OHe⁹⁺ at a bond length of 2, 5dπ state: a lower bound for an excited state, by cutting at its nodes

An electron moves around two fixed nuclei on the z axis: A, of charge 8, at z = −1, and B, of charge 2, at z = 1. Its distances are a from A and b from B. In atomic units, without the constant Coulomb energy between A and B,
  H = −∇²/2 + V, with V = −8/a − 2/b.
Use the prolate spheroidal coordinates λ = (a + b)/2 and μ = (a − b)/2, and let p = λ² − μ², so that λ ≥ 1, −1 ≤ μ ≤ 1 and V = 6μ/p − 10λ/p. The eigenfunctions with angular momentum 1 about the axis can be taken to be (x + iy) times a function of λ times a function of μ. E is the energy of the one with two nodes in λ and one node in μ, named here by its united-atom limit. Numerically, E ≈ −1.82832 (computed). The task is to prove E ≥ −1.836 without a basis set.

With the factor x + iy taken out, 2p(H + 1.836) acts as the sum of
  L = −(λ² − 1)∂²/∂λ² − 4λ∂/∂λ + 3.672λ² − 20λ and
  M = −(1 − μ²)∂²/∂μ² + 4μ∂/∂μ + 12μ − 3.672μ².
Let F be L's eigenvalue with two nodes, and G be M's with one node. If −1.836 is replaced by a higher energy, F + G falls, because p > 0, and it vanishes at E. So the claim is that F + G ≥ 0. Numerically F ≈ −2.444 and G ≈ 2.557, so the two lower bounds can afford to lose 0.113 between them.

To bound an eigenvalue with n nodes, cut the range at any n points. Vanishing there is n conditions, so by the min–max principle the eigenvalue is at least the lowest of the pieces' own lowest eigenvalues, for functions that vanish at the cuts. Nothing is lost if the cuts are at the true nodes. By Barta's inequality, a piece's lowest eigenvalue is at least the infimum of w = Lφ/φ, or Mφ/φ, for any smooth φ that is positive inside it. Take φ to be exp(−S) times a factor that vanishes at the cuts, with separate coefficients in S on each piece. Each round works on one variable, and first tries moving its cuts, if any are free to move. If there are none, or that wins back too little of the loss, it adds a term instead. The terms to try are drawn at random from a short list, with some constants sized from the computed mean of λ on its outermost piece. They are judged by the total over the pieces, since moving the cuts can share out a gain. Optimized values are only computed. The losses come from the printed numbers, as does the final percentage, which is rounded up.

A hydrogen-like 5d orbital with this energy has its radial nodes at r ≈ 1.14 and 2.52. At that distance from the axis in the midplane, λ = √(1 + r²), so first cut at λ = 1.5 and 2.7.
On 1 ≤ λ ≤ 1.5, with φ = (1.5 − λ) exp(−αλ),
  w = −α²(λ² − 1) + (4α − 20)λ + 3.672λ² − 2α(λ² − 1)/(1.5 − λ) + 4λ/(1.5 − λ).
The best choice is α ≈ 2.08, for which inf w ≈ −0.7.
On 1.5 ≤ λ ≤ 2.7, with φ = (2.7 − λ)(λ − 1.5) exp(−αλ),
  w = −α²(λ² − 1) + (4α − 20)λ + 3.672λ² − (2 + 16.8λ − 10λ²)/((2.7 − λ)(λ − 1.5)) + 2α(4.2 − 2λ)(λ² − 1)/((2.7 − λ)(λ − 1.5)).
The best choice is α ≈ 1.59, for which inf w ≈ −2.2.
On λ ≥ 2.7, with φ = (λ − 2.7) exp(−αλ),
  w = −α²(λ² − 1) + (4α − 20)λ + 3.672λ² + 2α(λ² − 1)/(λ − 2.7) − 4λ/(λ − 2.7).
The best choice is α ≈ 1.31, for which inf w ≈ −8.1.

First cut μ at the node of the united atom's spherical harmonic, μ = 0.
On −1 ≤ μ ≤ 0, with φ = −μ exp(−αμ),
  w = 2α(1 − μ²)/μ + 4 − α²(1 − μ²) + (12 − 4α)μ − 3.672μ².
The best choice is α ≈ 0.000, for which inf w ≈ −11.7.
On 0 ≤ μ ≤ 1, with φ = μ exp(−αμ),
  w = 2α(1 − μ²)/μ + 4 − α²(1 − μ²) + (12 − 4α)μ − 3.672μ².
The best choice is α ≈ 0.627, for which inf w ≈ 9.4.

Round 1. The bounds lose 5.7 on F and 14 on G, so work on G. The lowest piece is −1 ≤ μ ≤ 0. A piece's level rises as it shrinks, so adjust the cut numerically, towards equal bounds. Rounded, the new cut is at μ = −0.6137, and inf w on the pieces is 2.530 and 2.528.

Round 2. The bounds lose 5.7 on F and 0.029 on G, so work on F. The lowest piece is λ ≥ 2.7. A piece's level rises as it shrinks, so adjust the cuts numerically, towards equal bounds. Rounded, the new cuts are at λ = 1.61 and 2.98, and inf w on the pieces is −3.81, −3.93 and −3.86.

Round 3. The bounds lose 1.5 on F and 0.029 on G, so work on F. An attempt to move the cuts gains little. The piece whose bound is furthest below its own computed level is λ ≥ 2.98, where the best S is about 1.28λ, for which w is 55.4, 0.6, −3.6, 20.7 and 147.6 at λ = 3.1, 3.6, 4.5, 7 and 11.9. Try another term in S:
  term | inf w on each piece
  λ³ | −3.46, −3.61, −3.86
  1/λ | −3.53, −3.48, −0.28
  1/(5 + λ) | −3.45, −3.48, −1.63
On the unbounded piece, λ² or λ³ would send w to −∞, so neither is ever used there, and the last entry in such a row is just the old bound.
Keep 1/λ, which has the highest total, so that S = αλ + β/λ.

Round 4. The bounds lose 1.1 on F and 0.029 on G, so work on F. The lowest piece is 1 ≤ λ ≤ 1.61. A piece's level rises as it shrinks, so adjust the cuts numerically, towards equal bounds. Rounded, the new cuts are at λ = 1.57 and 2.86, and inf w on the pieces is −2.544, −2.544 and −2.555.

Round 5. The bounds lose 0.11 on F and 0.029 on G, so work on F. An attempt to move the cuts gains little. The piece whose bound is furthest below its own computed level is 1.57 ≤ λ ≤ 2.86, where the best S is about 1.612λ + 0.6/λ, for which w is −2.14, −2.38, −2.54, −2.27 and 4.15 at λ = 1.6, 1.9, 2.2, 2.5 and 2.8. Try another term in S:
  term | inf w on each piece
  λ² | −2.444, −2.422, −2.555
  1/(1 + λ) | −2.451, −2.407, −2.540
  ln(5 + λ) | −2.446, −2.413, −2.529
  ln(λ) | −2.450, −2.404, −2.534
Keep ln(5 + λ), whose unrounded total is as high as any, so that S = αλ + β/λ + γ ln(5 + λ).

Round 6. The bounds lose 0.085 on F and 0.029 on G, so work on F. The lowest piece is λ ≥ 2.86. A piece's level rises as it shrinks, so adjust the cuts numerically, towards equal bounds. Rounded, the new cuts are at λ = 1.5707 and 2.8635, and inf w on the pieces is −2.464, −2.466 and −2.465.

The bounds are now about −2.466 and 2.528, whose sum is safely positive. So it is enough to prove F ≥ −2.5 and G ≥ 2.5. On each piece, try subsets of the terms, and keep the fewest that leave room for rounding. Round their coefficients one at a time, optimizing the rest again. With these rounded coefficients, each piece's inequality is one for a polynomial on an interval, and is proved by Bernstein subdivision:
  1 ≤ λ ≤ 1.5707: φ = (1.5707 − λ) exp(−S) with S = 6.21λ − 27 ln(5 + λ) gives w ≥ −2.5
  1.5707 ≤ λ ≤ 2.8635: φ = (2.8635 − λ)(λ − 1.5707) exp(−S) with S = 2.236λ + 0.26/λ − 5 ln(5 + λ) gives w ≥ −2.5
  λ ≥ 2.8635: φ = (λ − 2.8635) exp(−S) with S = 1.866λ + 6.4/λ − 2 ln(5 + λ) gives w ≥ −2.5
  −1 ≤ μ ≤ −0.6137: φ = (−0.6137 − μ) exp(−S) with S = 1.96μ gives w ≥ 2.5
  −0.6137 ≤ μ ≤ 1: φ = (0.6137 + μ) exp(−S) with S = 2μ gives w ≥ 2.5
Hence F + G ≥ 0, and E ≥ −1.836, which is within 0.43% of the computed E.